A band-filling lower bound for the attractive Hubbard model on the dimerized zigzag ladder at n = 2/3

Spin-½ electrons move on an infinite one-dimensional lattice with sites A and B in each cell. Each cell's bonds, with the far end's cell offset in brackets, are of three types:
  α (strong): A–B, with t = 1
  β (weak): B–A(1), with t = 0.8
  γ (second neighbours): A–A(1), B–B(1), with t = 0.25
Each site has four bonds.

  H = −Σ_bonds t T_ij + Σ_sites U d_i,

with T_ij = Σ_σ (c†_iσ c_jσ + h.c.), n_i = n_i↑ + n_i↓ and d_i = n_i↑ n_i↓. Here U = −1. There are n = 2/3 electrons per site, or 4/3 per cell, and e is the ground-state energy per site. How well does Pauli's principle for the Hubbard operators bound e?

Bounds are rounded outwards (lower ones down, upper ones up). Gaps and percentages come from the printed numbers.

All sites are equivalent, so a ground state averaged over lattice symmetries and spin rotations has ⟨n_iσ⟩ = 1/3. Split c_σ into ξ_σ = c_σ(1 − n_−σ) and η_σ = c_σ n_−σ. Their mean anticommutators are 2/3 and 1/3, with no cross term. On a site Σ_σ η†η = 2d and ξ†η = 0, so for any μ and λ, H − μN is a quadratic form in (ξ, η). Each level ε of the hopping matrix gives it the block [[ε − μ, ε − λ], [ε − λ, ε − μ − 0.5]]. Since 0 ≤ A†A ≤ {A, A†} for any sum A of these operators, the matching block of occupations lies between 0 and diag(2/3, 1/3). Its least energy f is the sum of the negative eigenvalues of that diagonal matrix times the form's block. They solve E² − τE + D = 0, with τ the product's trace and D its determinant. With both spins,
  e ≥ (2/3)μ + 2 avg f(ε),
where avg is the mean over the levels.

At wave number k the levels solve ε² + (cos k)ε − 1.515 − 1.6 cos k + 0.125 cos 2k = 0. Let w sum the products of t over the walks of j steps from A to each site. By j:
    1: 1 on B; 0.8 on B(−1); 0.25 on A(−1), A(1). Σw² = 1.765.
    2: 1.765 on A; 0.8 on A(−1), A(1); 0.5 on B(−1), B(1); 0.4 on B(−2), B; 0.0625 on A(−2), A(2). Σw² ≈ 5.2230.
The moment M_j = avg ε^j is (−1)^j w at the start, and M_2j = Σw². These and longer walks give M_1 = 0, M_2 = 1.765, M_3 = −1.2, M_4 ≈ 5.2230, M_5 = −7.31, M_6 ≈ 19.933, M_7 ≈ −36.907 and M_8 ≈ 86.986. Numbers marked ≈ are rounded from exact fractions, which the later steps use.

A site's |t| add up to 2.3, so x = ε/2.3 lies in [−1, 1], and any polynomial p(x) ≤ f there gives a bound. It suffices that p ≤ 0, p ≤ τ and p² − τp + D ≥ 0, which exact root isolation confirms. The mean of x^j is M_j/2.3^j, shown rounded where it is long.
  μ = −0.7, λ = −0.4: τ = ε + 8/15, D = (1/45)ε − 1/225, p = −0.927x² + 0.747x − 0.151, and −7/15 + 2(−0.151 − 0.927 × 0.333648) gives e ≥ −1.3873.
  μ = −0.7, λ = −0.4: τ = ε + 8/15, D = (1/45)ε − 1/225, p = 0.322x⁴ + 0.261x³ − 1.123x² + 0.645x − 0.106, and −7/15 + 2(−0.106 − 1.123 × 0.333648 + 0.261 × (−0.0986274) + 0.322 × 0.186643) gives e ≥ −1.3594.
  μ = −0.8, λ = −0.5: τ = ε + 19/30, D = (1/45)ε − 1/450, p = −1.887x⁶ − 2.63x⁵ + 1.43x⁴ + 2.363x³ − 1.365x² + 0.141x − 0.005, and −8/15 + 2(−0.005 − 1.365 × 0.333648 + 2.363 × (−0.0986274) + 1.43 × 0.186643 − 2.63 × (−0.113574) − 1.887 × 0.134650) gives e ≥ −1.2973.
For the last, with each entry rounded from its exact value:
ε | τ | D | roots | f | p
−2.3 | −1.667 | −0.053 | −1.698, 0.031 | −1.698 | −1.701
−1.725 | −1.092 | −0.041 | −1.128, 0.036 | −1.128 | −1.135
−1.15 | −0.517 | −0.028 | −0.566, 0.049 | −0.566 | −0.570
−0.575 | 0.058 | −0.015 | −0.097, 0.155 | −0.097 | −0.155
0 | 0.633 | −0.002 | −0.003, 0.637 | −0.003 | −0.005
0.575 | 1.208 | 0.011 | 0.009, 1.200 | 0 | −0.016
1.15 | 1.783 | 0.023 | 0.013, 1.770 | 0 | −0.003
1.725 | 2.358 | 0.036 | 0.015, 2.343 | 0 | −0.178
2.3 | 2.933 | 0.049 | 0.017, 2.917 | 0 | −1.953

Upper bounds come from trial states. Uncorrelated sites, filled at random so as to minimize just the on-site terms, have energy −1/3. A Hartree–Fock state with no appreciable local spins and about equal densities on all sites gives e ≤ −1.2445. Matrix-product states of bond dimension 16, 40 and 100 give e ≤ −1.2513, −1.2562 and −1.2572. A gap is the distance from a lower bound to −1.2572, relative to the energy −1/3 + 1.2572 ≈ 0.9239 gained over the uncorrelated sites.

Higher degrees use longer walks:
highest degree allowed | μ | λ | lower bound | gap | seconds
2 | −0.7 | −0.4 | −1.3873 | 14% | 0.2
4 | −0.7 | −0.4 | −1.3594 | 11% | 0.2
6 | −0.8 | −0.5 | −1.2973 | 4.3% | 0.2
8 | −0.92 | −0.65 | −1.2866 | 3.2% | 0.3
12 | −0.87 | −0.61 | −1.2786 | 2.3% | 0.4
16 | −0.86 | −0.6 | −1.2762 | 2.1% | 0.7
24 | −0.85 | −0.58 | −1.2741 | 1.8% | 2

Bounding the two parts of H separately gives −1.1360 for the free band (at degree 24) and −1/3 for the on-site term, or −1.4694 together, a gap of 23%. The table's last row closes 92% of that. With λ = μ, so that no multiple of ξ†η = 0 is added to H − μ Σ c†c, degree 24 gives −1.4022 in place of −1.2741.

Anderson's bound instead spreads one cell of H − μN over equivalent terms of an operator h on the sites A0 B0 A1 B1 A2 B2, numbered from 1, and takes its lowest level over all particle numbers. Sites are named by position, so B1 is site B of cell 1. The best weights, at μ = −1.02, round to
  h = −0.33(T_12 + T_56)/2 − 0.67 T_34 − 0.8(T_23 + T_45)/2 − 0.19(T_13 + T_46)/2 − 0.31(T_24 + T_35)/2 − 0.12(d_1 + d_6)/2 − 0.6(d_2 + d_5)/2 − 1.28(d_3 + d_4)/2 + 0.14(n_1 + n_6)/2 + 0.59(n_2 + n_5)/2 + 1.31(n_3 + n_4)/2.
With 0, 1, 2, … electrons the lowest levels are about 0.00, −0.49, −1.13, −1.20, −1.304, −1.23, −1.18, −0.91, −0.71, −0.18, 0.23, 1.31, 2.08. The proved minimum gives e ≥ [−1.3037 − 1.02 × 4/3]/2 ≥ −1.3319. A separate certificate, not shown, has less rounded coefficients, and its own minimum over all particle numbers gives −1.3318.
Below, U varies, and new upper bounds are from mean-field states.
U | separate parts | degree 24 | cluster | upper bound
−0.25 | −1.2193 | −1.1670 | −1.2366 | −1.1611
−0.5 | −1.3027 | −1.1986 | −1.2667 | −1.1889
−1 | −1.4694 | −1.2741 | −1.3318 | −1.2572
−2 | −1.8027 | −1.4544 | −1.4829 | −1.3605
−4 | −2.4693 | −1.8964 | −1.8760 | −1.7350
The cluster beats the degree-24 bound at U = −4.

Result: −1.2741 ≤ e ≤ −1.2572, a gap of 1.8%. The lower bound comes from band filling at degree 24, by a separate certificate that is not shown. The best mean-field energy found, −1.2445, is too high by 0.0127 to 0.0296.